Raising a lower bound with T1 and T2 operators, a few at a time: 4 electrons in 4 orbitals of the singlet [CH]C=C=S with its C1–C2 bond stretched to 2.70 Å

The singlet C₃H₂S (SMILES [CH]C=C=S, with its heavy atoms numbered from the left), with its C1–C2 bond stretched from 1.35 to 2.70 Å. It lies in the xy plane. Bond lengths in Å: C2–C3 1.36; C3–S 1.56. We keep 4 electrons in 4 localized RHF/6-31G orbitals, and freeze the other 32. Filled in the mean field: 1 = π(C3–S), 2 = πz(C2–C3). Empty: 3 = π*(C2–C3–S), 4 = πz*(C2–C3).

Let a_p and b_p remove an up and a down electron from orbital p, and E_pq = a_p†a_q + b_p†b_q. Then H = Σ h_pq E_pq + ½ Σ (pq|rs) (E_pq E_rs − δ_qr E_ps) is defined by these rounded integrals, with h_pq = h_qp and (pq|rs) = (qp|rs) = (rs|pq). Any others are set to zero. That can drop small repulsion integrals, apart from their mean field, which we add to h. With that and the rounding, this H is only a model of the active space. Energies are in millihartree.
h11 = −1319, h22 = −1377, h33 = −1166, h44 = −1114, h13 = 119, h24 = 116
(11|11) = 397, (11|22) = 260, (11|33) = 358, (11|44) = 294, (22|22) = 455, (22|33) = 381, (22|44) = 447, (33|33) = 465, (33|44) = 411, (44|44) = 467
(12|12) = 4, (13|13) = 87, (14|14) = 6, (23|23) = 12, (24|24) = 132, (34|34) = 17
(11|13) = 31, (11|24) = −63, (22|13) = −78, (22|24) = 6, (33|13) = −70, (33|24) = −71, (44|13) = −73, (44|24) = −22
(12|14) = −3, (12|23) = −5, (12|34) = 6, (13|24) = 22, (14|23) = 5, (14|34) = −5, (23|34) = −7

E₀ is the lowest energy of this finite-basis H for 4 electrons with total spin 0. ⟨H⟩ is linear in the moments γ_pq = ⟨E_pq⟩ and Γ(pq|rs) = ⟨E_pq E_rs⟩ − δ_qr γ_ps, the spin-free one- and two-electron reduced density matrices (RDMs). As H is real, we can take the state to be real, with γ_pq = γ_qp and Γ(pq|rs) = Γ(rs|pq) = Γ(qp|sr). Minimizing ⟨H⟩ over all values of the moments that meet a chosen set of necessary conditions is a semidefinite program, and gives a lower bound (the variational 2-RDM method, or bootstrap).

Our operators are the excitations E_pq, the triplet excitations M_pq = √6 b_p†a_q, the singlet pairs S_pq = b_q a_p + b_p a_q, the triplet pairs T_pq = √6 a_q a_p, the hole pairs S† and T†, and c_p = √2 a_p and c†. The square roots only clear fractions. Averaging a state over all directions of its spin leaves γ and Γ unchanged, so we always do so, for trial states too. Then γ and Γ determine the averages of our operators' products, through ⟨a_p†a_q⟩ = γ_pq/2, ⟨a_p†b_r†b_s a_q⟩ = [2Γ(pq|rs) + Γ(ps|rq)]/6 and ⟨a_p†a_r†a_s a_q⟩ = [Γ(pq|rs) − Γ(ps|rq)]/6, and the same with a and b exchanged.

The N-representability conditions that we impose are:
- Sum rules, two for the number of electrons and one for the total spin: Σ γ_pp = 4, Σ_r Γ(pq|rr) = 3γ_pq and Σ_r Γ(pr|rq) = 0.
- The square O†O has ⟨O†O⟩ ≥ 0 for every real combination O of the operators in a chosen basis, so that their moment matrix ⟨A†B⟩ is positive semidefinite. It has a block for each type of operator, and the constant 1 counts as type E. Complete blocks give the P (S, T), Q (S†, T†) and G (E, M) conditions.

For a cubic operator O, the three-body terms cancel in the anticommutator {O†, O} = O†O + OO†, which we take as its square. So ⟨{O†, O}⟩ ≥ 0 is one more condition on the same moments (Erdahl). Cubic operators in the basis get blocks of their own, with entries ⟨{A†, B}⟩. The blocks Ec and Ma hold the products E_pq c_r (spin 1/2) and M_pq a_r (spin 3/2), and if complete they give the T2 condition. Sc and Ta hold S_pq c_r (spin 1/2) and T_pq a_r (spin 3/2), and give T1. Not all are independent, as S_pq c_r + S_qr c_p + S_rp c_q = 0. As in the T2′ condition, block Ec can also take linear operators L′ and L″, through ⟨(O + L′)†(O + L′) + (O + L″)(O + L″)†⟩ ≥ 0.

This H is small enough to diagonalize, so we do that first. To make a trial state, we take the main kets of the exact lowest state, and optimize and round their amplitudes. This trial state, which we don't normalize, gives an upper bound. In its kets, pq creates the singlet pair a_p†b_q† + a_q†b_p†, and pp creates a_p†b_p†.
ψ = 500|11 22⟩ − 94|11 44⟩ − 53|22 33⟩ − 11|13 22⟩ + 11|33 44⟩ + 7|12 34⟩ − 6|11 33⟩ − 4|11 24⟩ − 4|13 24⟩ + 3|13 44⟩ − 2|22 44⟩
Its energy is U ≈ −3543.706, and its correlation energy, counted from its first ket, is 36. The orbitals hold 1.98, 1.93, 0.03 and 0.07 electrons, each rounded separately. By the gap we mean U minus the lower bound, and by a gain or loss a rise or fall of the lower bound. We also use E₀ to judge our progress and decide when to stop.

We start with every linear and quadratic operator in the basis. The bound is then −3544.551.

At each step we look for single operators or small groups that would rule out the current minimizer, and shortlist them, mainly by cheap estimates that use ψ. We try each candidate by solving again, and keep the one that raises the bound most per operator. Those that we show or work through are picked afterwards: the winner, and a sample that favours large gains and violations. Choices are made before rounding, and ties or very near ties are broken arbitrarily. Gains, losses and computed bounds follow from the rounded gaps, so a very small gain or loss shows as zero. Moments, matrix entries, weights and other diagnostics are each rounded from unrounded values, so they can disagree in the last digits, or show as zero when small. Numbers are computed in floating point unless they are called proved. Proved bounds are rounded outwards, and the windows between them come from the printed numbers, as do percentages. By the minimizer we mean the optimal moments, taken near their analytic centre if they aren't unique.

In tables, O combines the new operators, and perhaps some already in the basis, so that its square has a negative average at the minimizer.

Steps 1 to 3, showing only what we keep:
step | gap | add | O | ⟨{O†, O}⟩ | in ψ | gain
1 | 0.845 | M31a4, M41a3, M42a4 | M41a3 − 0.8 M42a4 + 0.2 M31a4 | −0.015 | 0.0014 | 0.583
2 | 0.262 | M11a4 | M41a3 − 0.8 M11a4 + 0.2 M31a4 | −0.0033 | 0.0064 | 0.033
3 | 0.229 | M21a3 | M21a3 − 0.8 M11a4 | −0.0023 | 0.0031 | 0.018

The dual solution is a certificate: it writes ⟨H⟩ as the bound plus nonnegative terms, such as weighted squares. A term's slack is its value in ψ, so the slacks add up to the gap and show where the bound, or ψ, falls short. In a tight certificate, an operator's square can therefore have a large weight only if the operator nearly annihilates ψ. A certificate's split into squares isn't unique, so squares that we quote in different places can come from different splits.

Step 4. The gap is 0.211. We try 23 candidates, and show 6.
Slack in each block or other part of the certificate, leaving out any that rounds to zero: E 0.137, M 0.014, S 0.014, S† 0.022, Ma 0.024.
add | O | ⟨{O†, O}⟩ | in ψ | gain
E12c4, E34c4 | E12c4 + 0.3 E34c4 | −0.0054 | 0.0015 | 0.006
M12a3 | M11a4 + 0.2 M12a3 | −0.0043 | 0.0040 | 0.014
M23a4, M41a4, M42a3 | M42a3 + 0.6 M41a4 + 0.2 M23a4 | −0.032 | 0.050 | 0.027
M32a3 | M32a3 − 0.7 M42a4 + 0.3 M31a4 | −0.012 | 0.0059 | 0.013
S12c4, S22c3 | S12c4 + 0.1 S22c3 | −0.0052 | 0.00045 | 0.009
S12c4, S22c3, S44c3 | S22c3 + 0.5 S12c4 + 0.2 S44c3 | −0.034 | 0.071 | 0.024
We keep M12a3, which takes two electrons from πz(C2–C3) and π*(C2–C3–S) and puts one into π(C3–S).

Step 5. The gap is 0.197. We try 22 candidates, and show 9.
Terms with most slack, taking at most one from each block: the square of E24 + 0.19 E42 + 0.06 E22 − 0.1 + … with weight 221 has 0.07; the square of M42a4 + 0.2 M11a4 + 0.12 M41a3 − 0.1 M31a4 + … with weight 70 has 0.034.
The minimizer has Γ(14|41) = −0.060 (−0.069 in ψ; coefficient 6 in ⟨H⟩, counting every term with this moment) and Γ(33|44) = 0.024 (0.003 in ψ). For A = M11a4, B = M41a3, C = M12a3 and D = M13a4,
⟨{A†, A}⟩ = 3γ11 − 3Γ(11|11) − Γ(11|44) − 2Γ(14|41) = 0.0101
⟨{A†, B}⟩ = −3Γ(14|34) = −0.00131, ⟨{B†, B}⟩ = 3γ44 + Γ(11|33) − 2Γ(11|44) − Γ(13|31) − Γ(14|41) − 2Γ(33|44) − Γ(34|43) = 0.0010
⟨{A†, C}⟩ = Γ(12|43) − Γ(13|42) = −0.0409, ⟨{B†, C}⟩ = −3Γ(12|14) = −0.0006, ⟨{C†, C}⟩ = 3γ11 − 2Γ(11|22) − 2Γ(11|33) − Γ(12|21) − Γ(13|31) + Γ(22|33) − Γ(23|32) = 0.209
⟨{A†, D}⟩ = −3Γ(11|13) + Γ(13|44) − Γ(14|43) = 0.128, ⟨{B†, D}⟩ = 3Γ(14|14) = −0.014, ⟨{C†, D}⟩ = 2Γ(11|24) + Γ(12|41) + Γ(23|34) − Γ(24|33) = −0.04, ⟨{D†, D}⟩ = 3γ11 − 2Γ(11|33) − 2Γ(11|44) − Γ(13|31) − Γ(14|41) + Γ(33|44) − Γ(34|43) = 5.77
So O = A + 0.6B + 0.2C − 0.02D has ⟨{O†, O}⟩ = −0.0014, against 0.0014 in ψ.
Adding M13a4 gains 0.019.
Other candidates:
add | O | ⟨{O†, O}⟩ | in ψ | gain
E13c2, E22c4, E24c2 | E24c2 + 0.5 E22c4 − 0.2 E13c2 | −0.0012 | 0.0016 | 0.007
M11a2 | M11a2 + 0.8 M41a3 + 0.2 M31a4 + 0.1 M12a3 | −0.0013 | 0.0043 | 0.006
M21a4, M22a3 | M22a3 + 0.2 M21a4 | −0.00076 | 0.0015 | 0.003
M22a4 | M22a4 + 0.5 M11a4 − 0.5 M42a4 | −0.00042 | 0.00029 | 0.014
M33a4 | M33a4 − 0.1 M12a3 + 0.1 M31a4 | −0.00045 | 0.0023 | 0.014
S11c2, S11c4, S13c2 | S13c2 − 0.15 S11c4 + 0.02 S11c2 | −0.0011 | 0.0015 | 0.006
S23c4 | S23c4 | −0.00083 | 0.00026 | 0.003
S24c3, S44c1 | S24c3 − 0.15 S44c1 | −0.0016 | 0.0015 | 0.014
We keep M13a4, which takes two electrons from π*(C2–C3–S) and πz*(C2–C3) and puts one into π(C3–S).

Step 6. The gap is 0.178. We try 22 candidates, and show 8.
The minimizer has Γ(11|44) = 0.120 (0.136 in ψ) and Γ(33|44) = 0.022 (0.003 in ψ). For A = M43a4 and B = M11a3,
⟨{A†, A}⟩ = 3γ44 − Γ(33|44) − 2Γ(34|43) − 3Γ(44|44) = 0.0002
⟨{A†, B}⟩ = Γ(11|44) + 2Γ(14|41) = −0.0031, ⟨{B†, B}⟩ = 3γ11 − 3Γ(11|11) − Γ(11|33) − 2Γ(13|31) = 0.0015
So O = A + 0.8B has ⟨{O†, O}⟩ = −0.0038, against 0.00048 in ψ.
Adding M11a3 and M43a4 gains 0.017, though neither helps alone.
Other candidates:
add | O | ⟨{O†, O}⟩ | in ψ | gain
E23c4, E32c4 | E32c4 + 0.01 E23c4 | −0.0011 | 0.00033 | 0.015
M11a2 | M11a2 + 0.9 M42a4 + 0.1 M12a3 | −0.0029 | 0.0019 | 0.027
M21a4, M43a4 | M43a4 + 0.1 M21a4 | −0.0021 | 0.00090 | 0.022
M22a4 | M22a4 + 0.5 M11a4 − 0.01 M13a4 | −0.0010 | 0.00015 | 0.028
M32a3 | M42a4 + 0.5 M32a3 + 0.04 M12a3 | −0.00081 | 0.00047 | 0.027
S14c2 | S14c2 | −0.0015 | 0.00026 | 0.016
S14c3, S33c4 | S14c3 + 0.01 S33c4 | −0.0014 | 0.00020 | 0.016
We keep M22a4, which takes two electrons from πz(C2–C3) and πz*(C2–C3) and puts one into πz(C2–C3).

Step 7. The gap is 0.150. We try 22 candidates, and show 7.
The minimizer has Γ(11|44) = 0.1392 (0.1365 in ψ). For A = M41a3, B = M11a2, C = M22a4 and D = M31a4,
⟨{A†, A}⟩ = 3γ44 + Γ(11|33) − 2Γ(11|44) − Γ(13|31) − Γ(14|41) − 2Γ(33|44) − Γ(34|43) = 0.00111
⟨{A†, B}⟩ = −Γ(12|34) − 2Γ(14|32) = 0.00080, ⟨{B†, B}⟩ = 3γ11 − 3Γ(11|11) − Γ(11|22) − 2Γ(12|21) = 0.00437
⟨{A†, C}⟩ = 0, ⟨{B†, C}⟩ = Γ(11|24) + 2Γ(12|41) = −0.00229, ⟨{C†, C}⟩ = 3γ22 − 3Γ(22|22) − Γ(22|44) − 2Γ(24|42) = 0.00208
⟨{A†, D}⟩ = −3Γ(34|34) = −0.0171, ⟨{B†, D}⟩ = −Γ(12|43) − 2Γ(13|42) = −0.0200, ⟨{C†, D}⟩ = −2Γ(12|23) − Γ(13|22) = −0.0005, ⟨{D†, D}⟩ = 3γ33 − 2Γ(11|33) + Γ(11|44) − Γ(13|31) − Γ(14|41) − 2Γ(33|44) − Γ(34|43) = 0.272
So O = A + 0.6B + 0.6C + 0.1D has ⟨{O†, O}⟩ = −0.00042, against 0.00026 in ψ.
Adding M11a2 gains 0.028.
Other candidates:
add | O | ⟨{O†, O}⟩ | in ψ | gain
M21a2, M21a4, M22a3 | M22a3 − 0.7 M21a2 + 0.2 M21a4 | −0.0014 | 0.00086 | 0.009
M31a2 | M11a4 + 0.13 M12a3 − 0.05 M31a4 − 0.016 M13a4 − 0.01 M31a2 | −0.00049 | 0.00013 | 0.032
M32a3 | M32a3 + 0.9 M41a3 − 0.6 M11a4 + 0.2 M31a4 + 0.02 M13a4 | −0.0010 | 0.00065 | 0.028
S11c3, S14c2 | S14c2 − 0.2 S11c3 | −0.00010 | 0.00016 | 0.000
S12c4, S22c3, S23c4 | S12c4 − S23c4 + 0.1 S22c3 | −0.0021 | 0.00071 | 0.007
S22c3, S23c4, S24c1 | S24c1 + 0.9 S23c4 − 0.1 S22c3 | −0.0016 | 0.00073 | 0.008
We keep M31a2, which takes two electrons from π(C3–S) and πz(C2–C3) and puts one into π*(C2–C3–S).

Step 8. The gap is 0.118. We try 22 candidates, and show 9.
The minimizer has Γ(13|22) = −0.0731 (−0.0745 in ψ; coefficient −156 in ⟨H⟩). For A = M22a3, B = M21a2 and C = M21a4,
⟨{A†, A}⟩ = 3γ22 − 3Γ(22|22) − Γ(22|33) − 2Γ(23|32) = 0.0066
⟨{A†, B}⟩ = 2Γ(12|23) + Γ(13|22) = 0.00029, ⟨{B†, B}⟩ = 3γ22 − Γ(11|22) − 2Γ(12|21) − 3Γ(22|22) = 0.0011
⟨{A†, C}⟩ = Γ(12|43) − Γ(13|42) = −0.0420, ⟨{B†, C}⟩ = Γ(11|24) − Γ(12|41) − 3Γ(22|24) = 0.0070, ⟨{C†, C}⟩ = 3γ22 − 2Γ(11|22) + Γ(11|44) − Γ(12|21) − Γ(14|41) − 2Γ(22|44) − Γ(24|42) = 0.276
So O = A − 0.8B + 0.2C has ⟨{O†, O}⟩ = −0.0012, against 0.00086 in ψ.
Adding M21a2, M21a4 and M22a3 gains 0.011, though none of them helps alone.
Other candidates:
add | O | ⟨{O†, O}⟩ | in ψ | gain
M11a2 | M11a2 + M21a3 + 0.07 M31a4 + 0.06 M12a3 − 0.03 M31a2 | −0.0012 | 0.00021 | 0.010
M32a3 | M21a3 + 0.9 M42a4 + 0.6 M32a3 + 0.05 M12a3 − 0.02 M31a2 | −0.00075 | 0.000038 | 0.010
S12c4, S22c3, S23c4 | S23c4 − 0.8 S12c4 − 0.1 S22c3 | −0.0019 | 0.00028 | 0.024
S14c2 | S14c2 | −0.00013 | 0.00026 | 0.002
S14c2, S22c3, S23c4 | S14c2 + 0.9 S23c4 − 0.02 S22c3 | −0.0013 | 0.00014 | 0.024
S14c2, S23c4 | S14c2 + 0.9 S23c4 | −0.0011 | 0.00047 | 0.014
S14c2, S44c1 | S14c2 + 0.02 S44c1 | −0.00023 | 0.00015 | 0.005
S22c3, S23c4 | S23c4 − 0.02 S22c3 | −0.000089 | 0.00015 | 0.002
We keep M11a2, which takes two electrons from π(C3–S) and πz(C2–C3) and puts one into π(C3–S). To see why M11a2 and M31a2 go together, note that M11a2|13 22⟩ = −M31a2|11 22⟩. These kets have amplitudes −11 and 500 in ψ, so they cancel in M11a2 − 0.022 M31a2. Its square averages to 0.00092 in ψ, against 0.0037 for M11a2 alone. The new certificate has M11a2 in the square of M11a2 + 0.65 M22a4 + 0.48 M11a4 + 0.06 M12a3 − 0.018 M31a2 + …, with weight 91, and its cross terms with M11a2 supply 41 of the coefficient 62 of Γ(11|13) in ⟨H⟩.

Step 9. The gap is 0.108. We try 22 candidates, and show 9.
Slack by part: E 0.064, M 0.010, S 0.002, S† 0.019, Ma 0.013.
Terms with most slack: the square of E24 + 0.19 E42 + 0.16 E13 + 0.15 + … with weight 223 has 0.064; the square of S11† − 0.24 S22† + 0.2 S13† + 0.1 S33† + … with weight 113 has 0.013.
(a) For A = M21a2, B = M42a3 and C = M21a4,
⟨{A†, A}⟩ = 3γ22 − Γ(11|22) − 2Γ(12|21) − 3Γ(22|22) = 0.00112
⟨{A†, B}⟩ = Γ(12|43) + 2Γ(13|42) = 0.0188, ⟨{B†, B}⟩ = 3γ44 + Γ(22|33) − 2Γ(22|44) − Γ(23|32) − Γ(24|42) − 2Γ(33|44) − Γ(34|43) = 0.276
⟨{A†, C}⟩ = Γ(11|24) − Γ(12|41) − 3Γ(22|24) = 0.0070, ⟨{B†, C}⟩ = 0, ⟨{C†, C}⟩ = 3γ22 − 2Γ(11|22) + Γ(11|44) − Γ(12|21) − Γ(14|41) − 2Γ(22|44) − Γ(24|42) = 0.28
So O = A − 0.07B − 0.03C has ⟨{O†, O}⟩ = −0.00033, against 0.00020 in ψ.
Adding M21a2, M21a4 and M42a3 gains 0.013, though none of them helps alone.
(b) The minimizer has Γ(13|22) = −0.0731 (−0.0745 in ψ; coefficient −156 in ⟨H⟩) and γ44 = 0.0709 (0.0700 in ψ). For A = S23c4, B = S12c4 and C = S22c3,
⟨{A†, A}⟩ = 4 − 2γ22 − 2γ33 − 2γ44 + 2Γ(22|33) + Γ(22|44) + 2Γ(23|32) + Γ(33|44) = 0.0000
⟨{A†, B}⟩ = −2γ13 + 2Γ(12|23) + 2Γ(13|22) + Γ(13|44) = 0.0004, ⟨{B†, B}⟩ = 4 − 2γ11 − 2γ22 − 2γ44 + 2Γ(11|22) + Γ(11|44) + 2Γ(12|21) + Γ(22|44) = 0.0053
⟨{A†, C}⟩ = 2γ24 − 2Γ(22|24) + 2Γ(23|34) = 0.006, ⟨{B†, C}⟩ = 2Γ(12|43) = −0.043, ⟨{C†, C}⟩ = 8 − 8γ22 − 4γ33 + 4Γ(22|22) + 4Γ(22|33) = 0.37
So O = A − 0.8B − 0.1C has ⟨{O†, O}⟩ = −0.0016, against 0.00028 in ψ.
Adding S12c4, S22c3 and S23c4 gains 0.017, and separately they gain 0.000, 0.000 and 0.000.
Gains from other candidates: M21a2, M21a4 and M22a3 → 0.005; S12c4 and S14c2 → 0.001; S14c2 and S24c1 → 0.001; S22c3 and S23c4 → 0.002; S22c3, S23c4 and S24c1 → 0.008; S23c4 and S34c2 → 0.001; S23c4 and S44c3 → 0.003.
We keep S12c4, S22c3 and S23c4.

Step 10. The gap is 0.091. We try 19 candidates, and show 11.
(a) The minimizer has Γ(44|44) = 0.0692 (0.0684 in ψ) and Γ(34|43) = 0.0009 (0.0001 in ψ; coefficient 17 in ⟨H⟩). For A = M43a4, B = M21a4 and C = M23a4,
⟨{A†, A}⟩ = 3γ44 − Γ(33|44) − 2Γ(34|43) − 3Γ(44|44) = 0.00102
⟨{A†, B}⟩ = −Γ(12|43) − 2Γ(13|42) = −0.0171, ⟨{B†, B}⟩ = 3γ22 − 2Γ(11|22) + Γ(11|44) − Γ(12|21) − Γ(14|41) − 2Γ(22|44) − Γ(24|42) = 0.276
⟨{A†, C}⟩ = 3γ24 − Γ(23|34) − 2Γ(24|33) − 3Γ(24|44) = −0.043, ⟨{B†, C}⟩ = −Γ(12|23) − 2Γ(13|22) + Γ(13|44) − Γ(14|43) = 0.10, ⟨{C†, C}⟩ = 3γ22 − 2Γ(22|33) − 2Γ(22|44) − Γ(23|32) − Γ(24|42) + Γ(33|44) − Γ(34|43) = 5.71
So O = A + 0.06B + 0.007C has ⟨{O†, O}⟩ = −0.00028, against 0.000080 in ψ.
Adding M21a4, M23a4 and M43a4 gains 0.015, though none of them helps alone.
(b) The minimizer has Γ(23|32) = −0.0248 (−0.0237 in ψ; coefficient 12 in ⟨H⟩) and γ44 = 0.0708 (0.0700 in ψ). For A = S23c4, B = S34c2 and C = S22c3,
⟨{A†, A}⟩ = 4 − 2γ22 − 2γ33 − 2γ44 + 2Γ(22|33) + Γ(22|44) + 2Γ(23|32) + Γ(33|44) = 0.000119
⟨{A†, B}⟩ = −2 + γ22 + γ33 + γ44 − Γ(22|33) − Γ(23|32) + Γ(24|42) − Γ(33|44) − Γ(34|43) = −0.00073, ⟨{B†, B}⟩ = 4 − 2γ22 − 2γ33 − 2γ44 + Γ(22|33) + Γ(22|44) + 2Γ(33|44) + 2Γ(34|43) = 0.0056
⟨{A†, C}⟩ = 2γ24 − 2Γ(22|24) + 2Γ(23|34) = 0.0058, ⟨{B†, C}⟩ = 2γ24 − 2Γ(22|24) − 2Γ(23|34) − 2Γ(24|33) = 0.001, ⟨{C†, C}⟩ = 8 − 8γ22 − 4γ33 + 4Γ(22|22) + 4Γ(22|33) = 0.37
So O = A + 0.1B − 0.02C has ⟨{O†, O}⟩ = −0.000059, against 0.000051 in ψ.
Adding S34c2 gains 0.004.
(c) The minimizer has Γ(44|44) = 0.0692 (0.0684 in ψ) and Γ(34|43) = 0.0009 (0.0001 in ψ; coefficient 17 in ⟨H⟩). For A = M43a4 and B = M21a4,
⟨{A†, A}⟩ = 3γ44 − Γ(33|44) − 2Γ(34|43) − 3Γ(44|44) = 0.001019
⟨{A†, B}⟩ = −Γ(12|43) − 2Γ(13|42) = −0.01706, ⟨{B†, B}⟩ = 3γ22 − 2Γ(11|22) + Γ(11|44) − Γ(12|21) − Γ(14|41) − 2Γ(22|44) − Γ(24|42) = 0.276
So O = A + 0.06B has ⟨{O†, O}⟩ = −0.000035, against 0.00033 in ψ.
Adding M21a4 and M43a4 gains 0.000.
Gains from other candidates: M21a2 and M42a3 → 0.000; S11c3 → 0.001; S11c3 and S24c1 → 0.007; S11c3 and S24c3 → 0.005; S11c3, S24c3 and S44c1 → 0.009; S24c1 → 0.003; S24c3 → 0.004; S44c1 → 0.003.
We keep M21a4, M23a4 and M43a4.

Step 11. The gap is 0.076. We try 23 candidates, and show 6.
Terms with most slack: the square of E24 + 0.75 E13 + 0.21 E42 + 0.44 + … with weight 64 has 0.024; the square of S22† − 0.36 S11† + 0.19 S44† + 0.07 S24† + … with weight 52 has 0.010.
add | O | ⟨{O†, O}⟩ | in ψ | gain
M12a4 | M43a4 − 0.4 M12a4 + 0.04 M21a4 + 0.007 M23a4 | −0.000093 | 0.000012 | 0.007
M31a3, M41a4, M42a3 | M31a3 − M41a4 − 0.9 M43a4 − 0.4 M42a3 − 0.04 M23a4 | −0.0011 | 0.00084 | 0.014
M41a2 | M43a4 + 0.09 M21a4 − 0.007 M41a2 + 0.006 M23a4 | −0.000063 | 0.000031 | 0.007
M41a4, M42a3 | M43a4 + 0.9 M41a4 + 0.23 M42a3 + 0.06 M21a4 + 0.03 M23a4 | −0.0011 | 0.00008 | 0.008
S11c3 | S23c4 + 0.7 S11c3 + 0.4 S12c4 | −0.000060 | 0.00010 | 0.000
S24c1 | S23c4 − 0.8 S24c1 − 0.6 S12c4 | −0.00018 | 0.00015 | 0.003
We keep M12a4, which takes two electrons from πz(C2–C3) and πz*(C2–C3) and puts one into π(C3–S). Since M12a4 puts an electron into the nearly full π(C3–S), and its adjoint puts an electron into the nearly full πz(C2–C3), both nearly annihilate ψ, and its square averages to only 0.0009 there. The new certificate has M12a4 in the square of M43a4 − 0.27 M12a4 + 0.05 M21a4 + …, with weight 96.

Step 12. The gap is 0.069. We try 22 candidates, and show 6.
Slack by part: E 0.024, M 0.007, S 0.013, S† 0.014, Ma 0.008, Sc 0.003.
add | O | ⟨{O†, O}⟩ | in ψ | gain
M41a4, M42a3 | M41a4 + M43a4 + 0.24 M42a3 + 0.06 M21a4 + 0.03 M23a4 | −0.0012 | 0.00004 | 0.008
M11a3 | M43a4 − 0.6 M11a3 − 0.6 M12a4 + 0.08 M21a4 + 0.006 M23a4 | −0.00012 | 0.000012 | 0.004
M31a3, M41a4, M42a3 | M31a3 − M41a4 − 0.9 M43a4 − 0.4 M42a3 − 0.04 M23a4 | −0.0011 | 0.00084 | 0.011
M32a4, M41a4, M42a3 | M43a4 + 0.9 M41a4 + 0.4 M32a4 + 0.2 M42a3 + 0.06 M21a4 + 0.02 M23a4 | −0.0012 | 0.00001 | 0.009
S33c1 | S23c4 − 0.5 S12c4 − 0.3 S33c1 − 0.07 S22c3 | −0.00012 | 0.000034 | 0.002
S34c2 | S23c4 − 0.4 S12c4 + 0.1 S34c2 − 0.06 S22c3 | −0.000036 | 0.000028 | 0.000
We keep M41a4 and M42a3. The new certificate has M42a3 in the square of M41a4 + 0.55 M43a4 + 0.21 M42a3 + 0.16 M12a4 + …, with weight 24, and its cross terms with M42a3 supply 10 of the coefficient 12 of Γ(12|43) in ⟨H⟩.

With 19 operators added, the bound is −3543.767 and the gap is 0.061. We stop here, because little is left to gain in this way.

Gains from completing one block: Ec → 0.043; Ma → 0.007; Sc → 0.007; Ta → 0.000.
Completing every cubic block would leave a gap of 0.017.

To see which of the first 11 choices still matter, we take each out of the final basis in turn:
operators | gain when added | loss if removed now
M31a4, M41a3, M42a4 | 0.583 | 0.026
M11a4 | 0.033 | 0.004
M21a3 | 0.018 | 0.001
M12a3 | 0.014 | 0.001
M13a4 | 0.019 | 0.004
M22a4 | 0.028 | 0.001
M31a2 | 0.032 | 0.005
M11a2 | 0.010 | 0.003
S12c4, S22c3, S23c4 | 0.017 | 0.005
M21a4, M23a4, M43a4 | 0.015 | 0.030
M12a4 | 0.007 | 0.007

Call an orbital full if it holds over 1.5 electrons in ψ, empty if under 0.5, and otherwise half-full. This is what the bound loses when a whole class of operators is taken out of the basis, leaving aside the constant and any linear operators:
block | takes electrons from | puts them into | operators | loss
Ma | full, full | full | 1 | 0.003
Ma | empty, full | full | 6 | 0.099
Ma | empty, empty | full | 2 | 0.025
Ma | full, full | empty | 1 | 0.005
Ma | empty, full | empty | 5 | 0.066
Ma | empty, empty | empty | 1 | 0.021
Sc | empty, full, full | – | 2 | 0.005
Sc | empty, empty, full | – | 1 | 0.005

A cheaper search takes the candidate with the highest score per operator at each step, without trying the others. Let −v be the lowest eigenvalue that the candidate's block would have at the minimizer, and s the average in ψ of that eigenvector's square. To offset the factors √6, we divide the violations in blocks Ma and Ta by 1.5 before comparing them. From the same start, each score picks up to 13 operators, and stops sooner if it finds no candidate that fits. These are its picks, and the gap after each:
By the violation v: S33c2, S34c1 and S44c2 → 0.429; S14c3 → 0.245; S22c3 and S44c3 → 0.238; S24c1 → 0.204; S23c4 → 0.195; S13c2 and S22c4 → 0.154; S11c2 → 0.129; S22c1 → 0.100; S44c1 → 0.092.
By the relative violation v/(v + s): S23c4 → 0.833; S44c1 → 0.823; S34c2 → 0.434; S14c2 → 0.347; S33c1 → 0.204; S44c3 → 0.183; S22c1 → 0.137; S22c3 → 0.136; S12c4 → 0.115; S11c3 → 0.107; M12a3, M22a4 and M42a4 → 0.105.
By their product v²/(v + s): S33c2, S34c1 and S44c2 → 0.429; S14c3 → 0.245; S22c3 and S44c3 → 0.238; S24c1 → 0.204; S23c1 → 0.185; S11c2 and S13c2 → 0.136; S12c4 and S23c4 → 0.126; S22c4 → 0.118.
The search above left 0.091 after 13 operators.

The sum-of-squares certificate for the conditions that we chose, rounded to rational numbers and verified in exact arithmetic, proves E₀ ≥ −3543.767. These are some of its main squares:
weight | operator | slack
110 | S44 + 0.19 S22 − 0.11 S13 − 0.11 S24 + … | 0.012
50 | E24 + E13 + 0.22 E42 + 0.17 + … | 0.015
33 | S22† + 0.19 S44† + 0.08 S24† + 0.04 S13† + … | 0.005
85 | M42a4 − 0.62 M11a2 + 0.26 M11a4 − 0.24 M22a4 + … | 0.001
65 | M11a4 + 0.5 M22a4 + 0.49 M21a3 − 0.19 M41a3 + … | 0.003
23 | M41a4 + 0.34 M12a4 + 0.21 M42a3 + … | 0.0003
Note that E24|11 44⟩ = E42|11 22⟩. These kets have amplitudes −94 and 500 in ψ, so they cancel in E24 + 0.19 E42. Its square averages to 0.0021 in ψ, against 0.070 for E24 alone.
Note that S22†|11 44⟩ = S44†|11 22⟩. These kets have amplitudes −94 and 500 in ψ, so they cancel in S22† + 0.19 S44†. Its square averages to 0.0006 in ψ, against 0.14 for S22† alone.
Since M21a3 takes an electron from the nearly empty π*(C2–C3–S), and its adjoint puts an electron into the nearly full π(C3–S), both nearly annihilate ψ, and its square averages to only 0.0009 there.

With the trial state, we have proved −3543.767 ≤ E₀ ≤ −3543.706, a window of 0.061, or 0.17% of ψ's correlation energy. Our earlier diagonalization gave E₀ ≈ −3543.717, so the lower bound is off by 0.050 and the upper by 0.011.